A Delsarte–Yudin test of the shortest vectors of the Leech lattice as a ground state of exp(−2r²) on S²³

N = 196560 classical particles lie on the unit sphere in ℝ²⁴, and r is the chord between two. The energy E sums exp(−2r²) over all 19317818520 pairs, and E₀ is its minimum. The candidate is the 196560 shortest vectors of the Leech lattice, normalized, which are known to form a spherical 5-design.

Bounds are rounded outwards (lower ones down, upper ones up).

The lattice is integral with minimal norm 4, so the inner products are ±1, ±1/2 (a each), ±1/4 (b each) and 0. The design property gives 2 + a/2 + b/8 = 8190 and 2 + a/8 + b/128 = 945, so a = 4600 and b = 47104.

With t = x·y = 1 − r²/2, a pair has f(t) = exp(4t − 4). The zonal polynomials of S²³ are P₁ = t, P₂ = (24t² − 1)/23, P₃ = (26t³ − 3t)/23, P₄ = (728t⁴ − 156t² + 3)/575, P₅ = (168t⁵ − 56t³ + 3t)/115, P₆ = (1792t⁶ − 840t⁴ + 84t² − 1)/1035, P₇ = (2176t⁷ − 1344t⁵ + 210t³ − 7t)/1035, … Decimals are calculated from unrounded values, and then rounded.
t | partners n | f | P₂ | P₃ | P₄ | P₅
−1 | 1 | 0.000335462627903 | 1 | −1 | 1 | −1
−1/2 | 4600 | 0.00247875217667 | 5/23 | −7/92 | 19/1150 | 1/460
−1/4 | 47104 | 0.00673794699909 | 1/46 | 11/736 | −5/736 | −1/2944
0 | 93150 | 0.0183156388887 | −1/23 | 0 | 3/575 | 0
1/4 | 47104 | 0.0497870683679 | 1/46 | −11/736 | −5/736 | 1/2944
1/2 | 4600 | 0.135335283237 | 5/23 | 7/92 | 19/1150 | −1/460
So E/N = ½ Σ n f = 2501.30049235. The candidate's structure factors S_k = 1 + Σ n P_k are S₁ = 0, S₂ = 0, S₃ = 0, S₄ = 0, S₅ = 0, S₆ = 0, S₇ = 0, S₈ = 0, S₉ = 0, S₁₀ = 0, S₁₁ = 0, S₁₂ = 17955/3596, so it's an 11-design. Any configuration's S_k are sums of squares, and for h = Σ c_k P_k,
2E/N = 196560c₀ − h(1) + Σ n (f − h) + Σ_(k≥1) c_k S_k.
A bound needs h ≤ f and c₁, c₂, … ≥ 0.

Equality needs h to touch f at each of the candidate's values of t, tangentially except at −1. That takes degree 10, which the design's strength covers. The divided differences of f at −1, −1/2, −1/2, −1/4, −1/4, 0, 0, 1/4, 1/4, 1/2, 1/2 start, order by order, with 0.000335462627903, 0.00428657909753, 0.0112568592183, 0.0229736308184, 0.0289575722135, 0.032762341519, 0.027530503419, 0.0216181217776, 0.0136678014315, 0.00822657723284, 0.00417368837665.
Newton's products expand as
t + 1 = 1 + P₁
(t + 1)(t + 1/2) = 13/24 + (3/2) P₁ + (23/24) P₂
(t + 1)(t + 1/2)² = 1/3 + (71/52) P₁ + (23/12) P₂ + (23/26) P₃
(t + 1)(t + 1/2)²(t + 1/4) = 175/1248 + (171/208) P₁ + (1265/672) P₂ + (207/104) P₃ + (575/728) P₄
(t + 1)(t + 1/2)²(t + 1/4)² = 173/2496 + (2857/5824) P₁ + (989/672) P₂ + (2921/1248) P₃ + (2875/1456) P₄ + (115/168) P₅
(t + 1)(t + 1/2)²(t + 1/4)²t = 2857/139776 + (1063/5824) P₁ + (7751/10752) P₂ + (253/156) P₃ + (51175/23296) P₄ + (575/336) P₅ + (1035/1792) P₆
(t + 1)(t + 1/2)²(t + 1/4)²t² = 1063/139776 + (17/224) P₁ + (3749/10752) P₂ + (23/24) P₃ + (79925/46592) P₄ + (91655/45696) P₅ + (5175/3584) P₆ + (1035/2176) P₇
(t + 1)(t + 1/2)²(t + 1/4)²t²(t − 1/4) = 235/186368 + (45/2912) P₁ + (1265/14336) P₂ + (1035/3328) P₃ + (4690275/6336512) P₄ + (75555/60928) P₅ + (40825/28672) P₆ + (9315/8704) P₇ + (3335/8704) P₈
(t + 1)(t + 1/2)²(t + 1/4)²t²(t − 1/4)² = 35/106496 + (15/3584) P₁ + (1495/57344) P₂ + (3565/34816) P₃ + (453675/1584128) P₄ + (142025/243712) P₅ + (115/128) P₆ + (326025/330752) P₇ + (3335/4352) P₈ + (50025/165376) P₉
(t + 1)(t + 1/2)²(t + 1/4)²t²(t − 1/4)²(t − 1/2) = 15/1490944 + (45/186368) P₁ + (3795/1949696) P₂ + (10005/905216) P₃ + 0.0392864501006 P₄ + (56235/487424) P₅ + (2040905/8716288) P₆ + (270135/661504) P₇ + (16675/34816) P₈ + (150075/330752) P₉ + (310155/1323008) P₁₀
So h = 0.0254558340188 + 0.0993301452092 P₁ + 0.186361586022 P₂ + 0.225146607515 P₃ + 0.197761961332 P₄ + 0.135125140295 P₅ + 0.074944896478 P₆ + 0.0347231584024 P₇ + 0.0135400334717 P₈ + 0.00438224208855 P₉ + 0.000978444815497 P₁₀. The slack f − h = (t + 1)(t + 1/2)²(t + 1/4)²t²(t − 1/4)²(t − 1/2)² f⁽¹¹⁾(ξ)/39916800 is nonnegative, like every derivative of f.

Hence E₀/N ≥ (196560c₀ − h(1))/2 ≈ (196560 × 0.0254558340188 − 0.99775004965)/2. Both slack sums vanish exactly on the candidate, so it is a ground state, and 2501.300492 ≤ E₀/N ≤ 2501.300493. Newton's products have no negative coefficient on P₁, P₂, …, so the proof works for every f with nonnegative derivatives: the candidate is universally optimal in Cohn and Kumar's sense.

Lower degrees give 1800 (degree 1, contacts at −5×10⁻⁶), 2042 (degree 2, contacts at −1, 0.042), 2433 (degree 3, contacts at −0.204, 0.204), 2469 (degree 4, contacts at −1, −0.161, 0.238), 2497.8 (degree 5, contacts at −0.34, −0.0005, 0.339), 2500.0 (degree 6), 2501.19 (degree 7), 2501.272 (degree 8) and 2501.29960 (degree 9).